Quenched free energy of a disordered interface between two walls

An interface has heights 0 to 3, and at each step stays level, with weight x, or moves by one. It then gains the weight u at height 0 or v at height 3. Steps are independently of type A with (u, v) = (1, 3) or B with (u, v) = (3, 1), with probabilities 4/5 and 1/5, and x = 2 throughout. Bound γ = lim ⟨ln Z⟩/N = −βf per step.

Bounds are rounded outwards (lower ones down, upper ones up), as are the least and greatest ratios below. Gaps come from the printed numbers.

The state is the height. From the old state (row) to the new (column), the transfer matrices are A = [2 1 0 0; 1 2 1 0; 0 1 2 3; 0 0 1 6] and B = [6 1 0 0; 3 2 1 0; 0 1 2 1; 0 0 1 2].

By Jensen, averaging Z itself bounds γ from above: (4/5)A + (1/5)B = [14 5 0 0; 7 10 5 0; 0 5 10 13; 0 0 5 26]/5 has the characteristic polynomial 25λ⁴ − 300λ³ + 1139λ² − 1492λ + 455 and top eigenvalue 5.9166, so γ ≤ 1.7778. Multiplying each type's matrix by some c > 0 only adds ⟨ln c⟩ to γ, but can improve this annealed bound (Morita). Annealing shifts the types' frequencies to 0.901 and 0.099, and c = (1, 2) counters that. It gives [20 6 0 0; 10 12 6 0; 0 6 12 14; 0 0 6 28]/5, with eigenvalue 6.5174, and subtracting (1/5) ln 2 leaves γ ≤ 1.7359. Such weights on runs of 2, 3 and 4 steps give 1.7353, 1.7352 and 1.7351. From below, ln Z is convex in the entries' logarithms, so each entry may be replaced by its geometric mean: [2.4915 1 0 0; 1.2457 2 1 0; 0 1 2 2.4082; 0 0 1 4.8164] has eigenvalue 5.5592, and γ ≥ 1.7154.

End the product of matrices with the column e = (1, 2, 4, 2), which doesn't change γ. A step M after the k steps W multiplies Z by a weighted mean of the ratios of WMe's components to We's, whatever came earlier. So the mean logarithms of the least and greatest ratio bound γ.
k = 0: Ae = (4, 9, 16, 16): 4 to 8; Be = (8, 11, 12, 8): 3 to 8. So (4/5) ln 4 + (1/5) ln 3 ≤ γ ≤ ln 8, or 1.328 ≤ γ ≤ 2.080.
k = 1: AAe = (17, 38, 89, 112): 38/9 to 7; ABe = (27, 42, 59, 60): 59/16 to 27/4; BAe = (33, 46, 57, 48): 33/8 to 6; BBe = (59, 58, 43, 28): 7/2 to 59/8. So (16/25) ln(38/9) + (4/25) ln(59/16) + (4/25) ln(33/8) + (1/25) ln(7/2) ≤ γ ≤ (16/25) ln 7 + (4/25) ln(27/4) + (4/25) ln 6 + (1/25) ln(59/8), or 1.407 ≤ γ ≤ 1.918.
k = 2: AAAe = (72, 182, 552, 761): 72/17 to 761/112; AABe = (96, 170, 340, 419): 419/112 to 96/17; ABAe = (112, 182, 304, 345): 112/27 to 23/4; ABBe = (176, 218, 228, 211): 211/60 to 176/27; BAAe = (140, 216, 328, 313): 140/33 to 313/48; BABe = (204, 224, 220, 179): 179/48 to 68/11; BBAe = (244, 248, 208, 153): 244/59 to 153/28; BBBe = (412, 336, 172, 99): 99/28 to 412/59. So 1.412 ≤ γ ≤ 1.855.
k = 3: AAAAe = (326, 988, 3569, 5118): 163/36 to 6.726; AAABe = (362, 776, 2107, 2854): 3.750 to 181/36; AABAe = (406, 780, 1825, 2374): 203/48 to 5.666; AABBe = (570, 840, 1307, 1494): 3.565 to 95/16; ABAAe = (496, 900, 1811, 2206): 31/7 to 6.395; ABABe = (632, 872, 1201, 1294): 3.750 to 79/14; ABBAe = (736, 948, 1123, 1126): 46/11 to 5.337; ABBBe = (1160, 1256, 977, 766): 766/211 to 145/22; BAAAe = (614, 1132, 2047, 2074): 307/70 to 6.627; BAABe = (746, 968, 1269, 1178): 3.763 to 373/70; BABAe = (854, 1004, 1135, 994): 427/102 to 994/179; BABBe = (1274, 1192, 885, 650): 650/179 to 637/102; BBAAe = (1056, 1180, 1185, 954): 264/61 to 106/17; BBABe = (1448, 1280, 843, 578): 34/9 to 362/61; BBBAe = (1712, 1436, 817, 514): 428/103 to 514/99; BBBBe = (2808, 2080, 779, 370): 370/99 to 702/103. The unrounded ratios give 1.452 ≤ γ ≤ 1.823.

Gaps are relative to the plain annealed bound's excess over the last row's midpoint, 0.0436.
k | sequences | γ ≥ | γ ≤ | gap | time
3 | 16 | 1.452 | 1.823 | 851% | <0.01 s
4 | 32 | 1.510 | 1.802 | 670% | <0.01 s
5 | 64 | 1.567 | 1.786 | 502% | <0.01 s
6 | 128 | 1.614 | 1.774 | 367% | <0.01 s
7 | 256 | 1.648 | 1.764 | 266% | <0.01 s
8 | 512 | 1.673 | 1.757 | 193% | <0.01 s
10 | 2,048 | 1.703 | 1.747 | 101% | <0.01 s
12 | 8,192 | 1.719 | 1.741 | 50% | 0.04 s
14 | 32,768 | 1.726 | 1.739 | 30% | 0.2 s
16 | 131,072 | 1.7307 | 1.7366 | 14% | 0.7 s
18 | 524,288 | 1.7327 | 1.7358 | 7.1% | 3 s

The periodic chain AABAA = [272 277 154 225; 307 366 338 858; 202 406 886 3291; 111 382 1179 4728] grows at 1.7281 per step, below γ. Long pure stretches, with eigenvalues 6.6742 and 6.6742, give 1.8982, above γ.